Certifying the spin gap of a C₉H₇ radical with one triangle and one hexagon in the Hubbard model

The molecule is C₉H₇, with the SMILES C=Cc1ccc2c(c1)[CH]2. Its nine carbons, numbered in that order, have one π orbital each, and the 10 bonds are 1–2–…–8, 3–8, 6–9 and 7–9. The Hamiltonian is H = −t Σ hᵢⱼ + U Σ nᵢ↑nᵢ↓, where hᵢⱼ = Σσ (c†ᵢσ cⱼσ + h.c.) hops along a bond. Here t = 1 and U = 6, so energies are in units of t.

For nine π electrons in this finite lattice model, E(S) is the lowest energy with total spin S. Which spin lies lowest, and by how much?

Bounds are rounded outwards (lower ones down, upper ones up). Gaps and percentages come from the rounded numbers.

The Hückel levels are −2.445, −1.758, −1.087, −0.755, 0.368, 0.739, 1.315, 1.486 and 2.136, so nine free electrons leave an open shell, with one in the orbital at 0.368. Atom by atom, the frontier orbital is (0.37, −0.14, −0.32, −0.20, 0.39, 0.06, 0.15, 0.45, −0.56) at 0.368. The odd ring on atoms 6, 7 and 9 puts the graph outside Lieb's theorem. The table has the first four of the five possible spins.

S | multiplets | free electrons | E(S) ≤ (numerical eigenvector)
1/2 | 8,820 | −11.72 | −3.876
3/2 | 5,760 | −10.23 | −3.417
5/2 | 1,215 | −7.83 | −2.656
7/2 | 80 | −4.58 | −1.437

The trial states suggest Δ = E(3/2) − E(1/2) ≈ 0.459, but a positive lower bound on Δ needs a lower bound on E(3/2) above −3.876. We minimize ⟨H⟩ over moments for which ⟨A†B⟩ is a positive semidefinite matrix, and verify the dual solution in interval arithmetic. The sector enters as ⟨A†Z⟩ = 0 for Z = Σnᵢ − 9 and the total Sᶻ − S and S⁺, which annihilate a multiplet's top state. Rung 0 draws A and B from 1, cᵢσ, nᵢ, nᵢ↑nᵢ↓, cᵢ↑cᵢ↓ and the spins Sᵢ, and each later rung adds a family, all together with adjoints, spin-rotated images and i ↔ j.

rung | added | moments | seconds | E(1/2) ≥ | E(3/2) ≥ | Δ ≥ | Δ ≤
0 | – | 495 and 495 | 0.6 | −11.592 | −10.104 | −6.228 | 8.175
1 | nᵢ↓cᵢ↑ on the 9 atoms | 711 and 711 | 0.9 | −4.959 | −4.329 | −0.453 | 1.542
2 | Sᶻᵢcⱼ↑ + S⁻ᵢcⱼ↓ on the 10 bonds | 1633 and 1633 | 6.0 | −4.290 | −3.777 | 0.099 | 0.873
3 | Sᶻᵢcₖ↑ + S⁻ᵢcₖ↓ on the 11 pairs i, k two bonds apart | 3446 and 3446 | 42 | −4.146 | −3.684 | 0.192 | 0.729

Rung 2 is the first to prove Δ > 0, and the last bracket is 117% as wide as the expected gap. For the other spins, rung 1 without the condition on S⁺ gives E(S) ≥ −3.309 for all S ≥ 5/2. So the ground state is a doublet, and these bounds put every other spin at least 0.192 higher. The differences of each rung's two lower bounds, 0.630, 0.513 and 0.462 from rung 1 on, are only estimates. At rung 2, a rotation-invariant mixture with only ⟨S²⟩ ≥ 15/4 has 818 moments and gives E(3/2) ≥ −4.379, a loss of 0.602. Keeping Sᶻ = 3/2 but dropping the condition on S⁺ gives −3.792, a loss of 0.015.

Some uncertified moments at rung 3, beside the trial states', are:

moment | S = 1/2, optimum | S = 1/2, trial | S = 3/2, optimum | S = 3/2, trial
⟨Sᶻ₁⟩ | 0.064 | 0.037 | 0.367 | 0.420
⟨Sᶻ₂⟩ | −0.012 | −0.018 | 0.174 | 0.163
⟨Sᶻ₃⟩ | 0.028 | 0.034 | 0.037 | 0.0002
⟨Sᶻ₄⟩ | 0.025 | −0.005 | 0.192 | 0.241
⟨Sᶻ₅⟩ | 0.066 | 0.098 | 0.073 | −0.004
⟨Sᶻ₆⟩ | −0.003 | −0.071 | 0.110 | 0.151
⟨Sᶻ₇⟩ | −0.009 | −0.045 | −0.009 | −0.123
⟨Sᶻ₈⟩ | 0.076 | 0.079 | 0.209 | 0.259
⟨h₁₂⟩ | 1.000 | 1.036 | 0.488 | 0.402
⟨h₂₃⟩ | 0.615 | 0.538 | 0.807 | 0.867
⟨h₃₄⟩ | 0.801 | 0.842 | 0.670 | 0.593
⟨h₃₈⟩ | 0.764 | 0.679 | 0.651 | 0.552
⟨h₄₅⟩ | 0.857 | 0.749 | 0.760 | 0.720
⟨h₅₆⟩ | 0.830 | 0.851 | 0.824 | 0.844
⟨h₆₇⟩ | 0.573 | 0.626 | 0.631 | 0.623
⟨h₆₉⟩ | 0.632 | 0.530 | 0.453 | 0.254
electrons per orbital at −0.755 | 1.497 | 1.470 | 1.211 | 1.142
electrons per orbital at 0.368 | 0.870 | 0.911 | 0.935 | 0.947
electrons per orbital at 0.739 | 0.568 | 0.576 | 0.816 | 0.879
electrons per orbital at 1.315 | 0.423 | 0.467 | 0.476 | 0.481
electrons per orbital at 1.486 | 0.372 | 0.413 | 0.439 | 0.502

For other values of U the first rungs give these lower bounds on Δ.

U | E(1/2) ≤ | E(3/2) ≤ | difference | rung 1 | rung 2
1 | −9.646 | −8.406 | 1.240 | 1.080 | 1.167
2 | −7.893 | −6.875 | 1.018 | 0.576 | 0.822
4 | −5.357 | −4.687 | 0.670 | −0.165 | 0.314
8 | −3.002 | −2.657 | 0.345 | −0.501 | 0.032
16 | −1.554 | −1.381 | 0.173 | −0.338 | −0.004